The terms of spin 1/2 of h¹⁷ with contact repulsion: a test of Hund's first rule by pair counting

17 spin-½ fermions occupy the 22 states of one l = 5 shell, without spin–orbit coupling. With n_λ the number of pairs of orbital angular momentum λ,
H = 100 n₀ + 26 n₂ + 15 n₄ + 12 n₆ + 12 n₈ + 18 n₁₀,
scaled and rounded from a contact repulsion. Bound E, the lowest of the 313 terms of spin 1/2, and compare it with the term that Hund's rules pick.

Bounds are rounded outwards (lower ones down, upper ones up), and the distance to Hund's term up. Gaps and percentages come from the printed numbers.

Hund's term ⁶U occurs once and contains the determinant with m = 5, …, −5 up and m = 5, 4, 3, 2, 1, 0 down. That has n₀ = 6/11, n₁ = 54/11, n₂ = 30/11, n₃ ≈ 11.86, n₄ = 54/11, n₅ = 58/3, n₆ = 78/11, n₇ ≈ 27.43, n₈ = 102/11, n₉ ≈ 36.46 and n₁₀ = 126/11, so, from the unrounded numbers, E(⁶U) ≈ 601.636. Likewise m = 5, 4, 3, 2, 1, 0, −1, −2, −3 up and m = 5, 4, 3, 2, 1, 0, −1, −2 down is a ²(L = 21) state with n₀ = 6/11, n₁ = 54/11, n₂ = 30/11, n₃ = 126/11, n₄ = 54/11, n₅ = 18, n₆ = 78/11, n₇ ≈ 25.60, n₈ ≈ 10.11, n₉ ≈ 36.03 and n₁₀ ≈ 14.61, so, from the unrounded numbers, E ≤ 668.59.

Minimizing ⟨H⟩ over mean n_λ ≥ 0, under conditions that every state obeys, bounds E from below. Of the 136 pairs, spin 1/2 makes Y = n₁ + n₃ + n₅ + n₇ + n₉ = S(S + 1)/2 + 3·17·15/8 = 96 triplets. So E ≥ 480.00, at n₁ = 96 and n₆ = 40. The squares of the charge and spin multipoles of rank k ≤ 10 can't be negative: G_k = 17 + 2 Σ R_k n_λ ≥ 0 and G′_k = 51 + 2 (Σ_(λ odd) − 3 Σ_(λ even)) R_k n_λ ≥ 0, with the 6j symbol R_k = 11(−1)^λ{5 5 λ; 5 5 k}. The five holes form pairs too. In a channel of w = 2λ + 1 (singlet) or 3(2λ + 1) (triplet) states, reordering the operators counts h_λ = n_λ + w(1 − 2·17/22) ≥ 0 of them, so n₀ ≥ 6/11, n₁ ≥ 54/11, n₂ ≥ 30/11, n₃ ≥ 126/11, n₄ ≥ 54/11, n₅ ≥ 18, n₆ ≥ 78/11, n₇ ≥ 270/11, n₈ ≥ 102/11, n₉ ≥ 342/11 and n₁₀ ≥ 126/11. With v particles unpaired (the seniority), the quasi-spin Casimir gives n₀ = (17 − v)(7 − v)/44. The levels divide into 1 with v = 1, 29 with v = 3 and 283 with v = 5, so n₀ ≤ 24/11.

Each step imposes the violated condition that raises the bound most. Only the closest runners-up are named, and bounds come from the unrounded minima.
1. Imposing n₁₀ ≥ 126/11 gives E ≥ 548.72, at n₁ = 96, n₆ = 314/11 and n₁₀ = 126/11. In its place, n₀ ≥ 6/11 would give 528.00, n₂ ≥ 30/11 would give 518.18 and n₄ ≥ 54/11 would give 494.72.
2. Imposing n₀ ≥ 6/11 gives E ≥ 596.72, at n₀ = 6/11, n₁ = 96, n₆ = 28 and n₁₀ = 126/11. In its place, n₂ ≥ 30/11 would give 586.90, n₄ ≥ 54/11 would give 563.45 and n₃ ≥ 126/11 would give no gain.
3. Imposing n₂ ≥ 30/11 gives E ≥ 634.90, at n₀ = 6/11, n₁ = 96, n₂ = 30/11, n₆ = 278/11 and n₁₀ = 126/11. In its place, n₄ ≥ 54/11 would give 611.45.
4. Imposing n₄ ≥ 54/11 gives E ≥ 649.63, at n₀ = 6/11, n₁ = 96, n₂ = 30/11, n₄ = 54/11, n₆ = 224/11 and n₁₀ = 126/11. In its place, n₃ ≥ 126/11 would give no gain.
5. Imposing n₃ ≥ 126/11 gains nothing, but moves the minimum to n₀ = 6/11, n₁ = 930/11, n₂ = 30/11, n₃ = 126/11, n₄ = 54/11, n₆ = 224/11 and n₁₀ = 126/11.
6. Imposing n₅ ≥ 18 gains nothing, but moves the minimum to n₀ = 6/11, n₁ = 732/11, n₂ = 30/11, n₃ = 126/11, n₄ = 54/11, n₅ = 18, n₆ = 224/11 and n₁₀ = 126/11.
7. Imposing n₇ ≥ 270/11 gains nothing, but moves the minimum to n₀ = 6/11, n₁ = 42, n₂ = 30/11, n₃ = 126/11, n₄ = 54/11, n₅ = 18, n₆ = 224/11, n₇ = 270/11 and n₁₀ = 126/11.
8. Imposing n₈ ≥ 102/11 gains nothing, but moves the minimum to n₀ = 6/11, n₁ = 42, n₂ = 30/11, n₃ = 126/11, n₄ = 54/11, n₅ = 18, n₆ = 122/11, n₇ = 270/11, n₈ = 102/11 and n₁₀ = 126/11.
9. Imposing n₉ ≥ 342/11 gains nothing, but moves the minimum to n₀ = 6/11, n₁ = 120/11, n₂ = 30/11, n₃ = 126/11, n₄ = 54/11, n₅ = 18, n₆ = 122/11, n₇ = 270/11, n₈ = 102/11, n₉ = 342/11 and n₁₀ = 126/11.
10. G₁ = 17 − (30 n₀ + 29 n₁ + 27 n₂ + 24 n₃ + 20 n₄ + 15 n₅ + 9 n₆ + 2 n₇ − 6 n₈ − 15 n₉ − 25 n₁₀)/15 is −9 there. Imposing G₁ ≥ 0 gains nothing, but moves the minimum to n₀ = 6/11, n₁ = 65/11, n₂ = 30/11, n₃ = 126/11, n₄ = 54/11, n₅ = 18, n₆ = 122/11, n₇ = 325/11, n₈ = 102/11, n₉ = 342/11 and n₁₀ = 126/11.
11. G₂ = 17 + (390 n₀ + 351 n₁ + 277 n₂ + 176 n₃ + 60 n₄ − 55 n₅ − 149 n₆ − 198 n₇ − 174 n₈ − 45 n₉ + 225 n₁₀)/195 is −4/3 there. Imposing G₂ ≥ 0 gains nothing, but moves the minimum to n₀ = 6/11, n₂ = 30/11, n₃ = 653/33, n₄ = 54/11, n₅ = 56/3, n₆ = 122/11, n₇ = 270/11, n₈ = 102/11, n₉ = 33 and n₁₀ = 126/11.
12. Imposing n₁ ≥ 54/11 gains nothing, but moves the minimum to n₀ = 6/11, n₁ = 54/11, n₂ = 30/11, n₃ = 126/11, n₄ = 54/11, n₅ ≈ 22.046, n₆ = 122/11, n₇ ≈ 24.993, n₈ = 102/11, n₉ ≈ 32.597 and n₁₀ = 126/11.
13. G₅ = 17 − (156 n₀ + 78 n₁ − 22 n₂ − 72 n₃ − 40 n₄ + 33 n₅ + 59 n₆ − 6 n₇ − 66 n₈ + 45 n₉ − 9 n₁₀)/78 is −0.572 there. Imposing G₅ ≥ 0 gains nothing, but moves the minimum to n₀ = 6/11, n₁ = 54/11, n₂ = 30/11, n₃ ≈ 11.71, n₄ = 54/11, n₅ ≈ 21.47, n₆ = 122/11, n₇ ≈ 25.41, n₈ = 102/11, n₉ ≈ 32.50 and n₁₀ = 126/11.
Now all 32 hold. The linear program's multipliers give a certificate, in which no term after the first is negative in this sector. Using Σ n_λ = 136,
H = 7146/11 + 6 h₁₀ + 88 h₀ + 14 h₂ + 3 h₄ − 12 (Y − 96) ≥ 7146/11.

The best S = 1/2 vector in 539 determinants, with n_λ ≈ 0.55, 5.79, 2.73, 12.65, 4.94, 19.43, 8.67, 25.79, 11.65, 32.34, 11.46, gives E ≤ 649.80. Its excess of 0.17 over 649.63 comes from the certificate's terms (multiplier times value in the unrounded state), led by 3·0.0335 for h₄ (59%), 6·0.00698 for h₁₀ (25%) and 14·0.000935 for h₂ (8%). The other 8% is rounding and smaller terms. The linear program (10 ms) leaves a gap of 0.35% of 48.17, that vector's distance to ⁶U. For O cubic in the fermion operators, O†O + OO† ≥ 0 has no three-body part. These T1 and T2 conditions (0.2 s) don't change the figure.
So 47.99 ≤ E − E(⁶U) ≤ 48.17. The terms of spin 1/2 obey Hund's first rule, as is proved from step 3 on.

Lower and upper bounds on the lowest term of each spin, measured from ⁶U:
S | how many | linear program | + T1, T2 | at most
5/2 | 32 | 0.00 | 0.00 | 0.00
3/2 | 194 | 29.99 | 29.99 | 30.09
1/2 | 313 | 47.99 | 47.99 | 48.17
The ground state has S = 5/2, and a change of spin costs at least 29.99.